Barta bounds for the 6gδ level of NBe¹⁰⁺ at R = 1

An electron in ℝ³ has H = −½Δ − 7/r_A − 4/r_B in atomic units, with A and B fixed 1 apart. With ξ = r_A+r_B and η = r_B−r_A, 6gδ is ρ²e^(2iφ)f(ξ)g(η), in cylindrical ρ and φ, where f has one node and g has 2 nodes. We enclose its energy E without any integral.

Bounds are rounded outwards (lower ones down, upper ones up). Gaps come from the printed bounds.

For E = −2p², 2r_Ar_B(H−E) acts on fg as the sum of
X = −(ξ²−1)∂² − 6ξ∂ + p²(ξ²−1) − 11ξ and Y = −(1−η²)∂² + 6η∂ + p²(1−η²) − 3η.
X's second eigenvalue α and Y's third β grow with p and cancel at 6gδ, so α + β ≥ 0 at some p proves E ≥ −2p². Barta's inequality, applied between the nodes, keeps them within the ranges of Xf/f and Yg/g for trial functions with the right numbers of nodes. These ratios have poles unless Xf and Yg vanish at the nodes.

From below, take p = 0.9213, t = (ξ−1)/(ξ+1) in [0,1), and f = (ξ+1)^(2.9699) e^(−0.9213ξ)h(t). Then Xf/f has the term (1.8426×5.9699 − 11)ξ ≥ 0.00013774, and the rest is −14.3820 − 14.7601t − [t(1−t)²h″ + (3 + 0.2546t − 6.9398t²)h′]/h. Put h = (t−0.68895)exp(∫v dt) with v = ℓ + (t−0.68895)(−0.4459), where ℓ ≈ 0.8895 has the least degree that makes Xf vanish at 0.68895. That makes the rest
−13.6177 − 4.5493t + 7.8955t² − 5.5221t³ + 1.4649t⁴ − 0.1988t⁵,
whose turning and end values are −13.6177 at t = 0, −14.5262 at 0.55, −14.4949 at 0.84 and −14.5277 at 1. Adding the ξ term's 0.00013774, α ≥ −14.528.
Put g = (η+0.3136)(η−0.4428)exp(∫v dη) with v = ℓ + (η+0.3136)(η−0.4428)(−0.0035 − 0.0002η), where ℓ ≈ 0.3001 + 0.0683η has the least degree that makes Yg vanish at −0.3136 and 0.4428. Then Yg/g = 0.8488 − 3η − 0.8488η² − (1−η²)(0.1592 + 0.0344η + 0.0020η² − 0.0006η³ − (2×10⁻⁵)η⁴ + (1×10⁻⁶)η⁵ + (4×10⁻⁸)η⁶) + 6η(0.3006 + 0.0688η − 0.0035η² − 0.0002η³) − (−13.8435 − 1.2319η − 0.2751η² + 0.0139η³ + 0.0008η⁴), the last bracket coming from differentiating the factor (η+0.3136)(η−0.4428). That is
14.5331 + 0.0008η − 0.0036η² + 0.0002η³ + (6×10⁻⁵)η⁴ − 0.0006η⁵ − (2×10⁻⁵)η⁶ + (1×10⁻⁶)η⁷ + (4×10⁻⁸)η⁸,
whose turning and end values are 14.5291 at η = −1, 14.5332 at 0.11 and 14.5300 at 1. So β ≥ 14.529, α + β ≥ 0.001, and E ≥ −2(0.9213)² ≥ −1.6976. Here and below, coefficients are shown rounded, but each step and value uses the exact ones.

From above, take p = 0.9194, and f = (ξ+1)^(2.9821) e^(−0.9194ξ)h(t). Then Xf/f has the term (1.8388×5.9821 − 11)ξ ≤ −0.00011452, and the rest is −14.4298 − 14.8571t − [t(1−t)²h″ + (3 + 0.2866t − 6.9642t²)h′]/h. Put h = (t−0.68998)exp(∫v dt) with v = ℓ + (t−0.68998)(−0.8664), where ℓ ≈ 0.8875 has the least degree that makes Xf vanish at 0.68998. That makes the rest
−14.5378 − 3.0011t + 10.6052t² − 11.5390t³ + 4.0751t⁴ − 0.7506t⁵,
whose turning and end values are −14.5378 at t = 0, −14.7999 at 0.20, −14.5363 at 0.65 and −15.1482 at 1. Adding the ξ term's −0.00011452, α ≤ −14.536.
Put g = (η+0.3136)(η−0.4428)exp(∫v dη) with v = ℓ + (η+0.3136)(η−0.4428)(−0.0035 − 0.0002η), where ℓ ≈ 0.3001 + 0.0683η has the least degree that makes Yg vanish at −0.3136 and 0.4428. Then Yg/g = 0.8453 − 3η − 0.8453η² − (1−η²)(0.1592 + 0.0344η + 0.0020η² − 0.0006η³ − (2×10⁻⁵)η⁴ + (1×10⁻⁶)η⁵ + (4×10⁻⁸)η⁶) + 6η(0.3006 + 0.0688η − 0.0035η² − 0.0002η³) − (−13.8435 − 1.2319η − 0.2751η² + 0.0139η³ + 0.0008η⁴)
= 14.5296 + 0.0008η − 0.0001η² + 0.0002η³ + (6×10⁻⁵)η⁴ − 0.0006η⁵ − (2×10⁻⁵)η⁶ + (1×10⁻⁶)η⁷ + (4×10⁻⁸)η⁸,
whose turning and end values are 14.5291 at η = −1, 14.5290 at −0.83, 14.5301 at 0.78 and 14.5300 at 1. So β ≤ 14.531, α + β ≤ −0.005, and E ≤ −2(0.9194)² ≤ −1.6905.

At p = 0.9213, α's floor −14.528 becomes −17.51 with the node 0.68895 at 0.67895, −16.49 with the node 0.68895 at 0.69895 and −14.63 without the coefficient −0.4459. At p = 0.9213, β's floor 14.529 becomes 12.44 with the node −0.3136 at −0.3636, 9.87 with the node −0.3136 at −0.2636, 9.26 with the node 0.4428 at 0.3928, 12.04 with the node 0.4428 at 0.4928, 14.508 without the coefficient −0.0035 and 14.530 without the coefficient −0.0002. A floor can rise here because the certificate's numbers were rounded. Without (ξ+1)^(2.9699), Xf/f would fall like −5.4722ξ and give no bound.

Tuning p, the nodes and the polynomials in the two exponents, of the listed degrees in t and η, gives these bounds on E. It starts from a fit to the finite-difference results below. The slack is how far the floors lie under α and β at the true p.
degrees | lower | upper | gap/(−E) | slack under α, β | time
1, 2 | −1.704 | −1.604 | 5.9% | 0.1, 0.01 | 0.1 s
1, 3 | −1.704 | −1.604 | 5.9% | 0.1, 0.0002 | 0.1 s
2, 4 | −1.6973 | −1.6910 | 0.37% | 0.02, 3×10⁻⁵ | 0.2 s
2, 5 | −1.6973 | −1.6910 | 0.37% | 0.02, <10⁻⁶ | 0.2 s
3, 6 | −1.6959 | −1.6948 | 0.065% | 0.002, <10⁻⁶ | 0.2 s
4, 8 | −1.695824 | −1.695742 | 0.0048% | 0.0005, <10⁻⁶ | 0.2 s
5, 10 | −1.695797 | −1.695779 | 0.0011% | 3×10⁻⁵, <10⁻⁶ | 0.3 s

Finite differences, uncertified, give E ≈ −1.69579 and α = −β ≈ −14.53, with f vanishing at t ≈ 0.689 and g vanishing at η ≈ −0.314 and 0.443.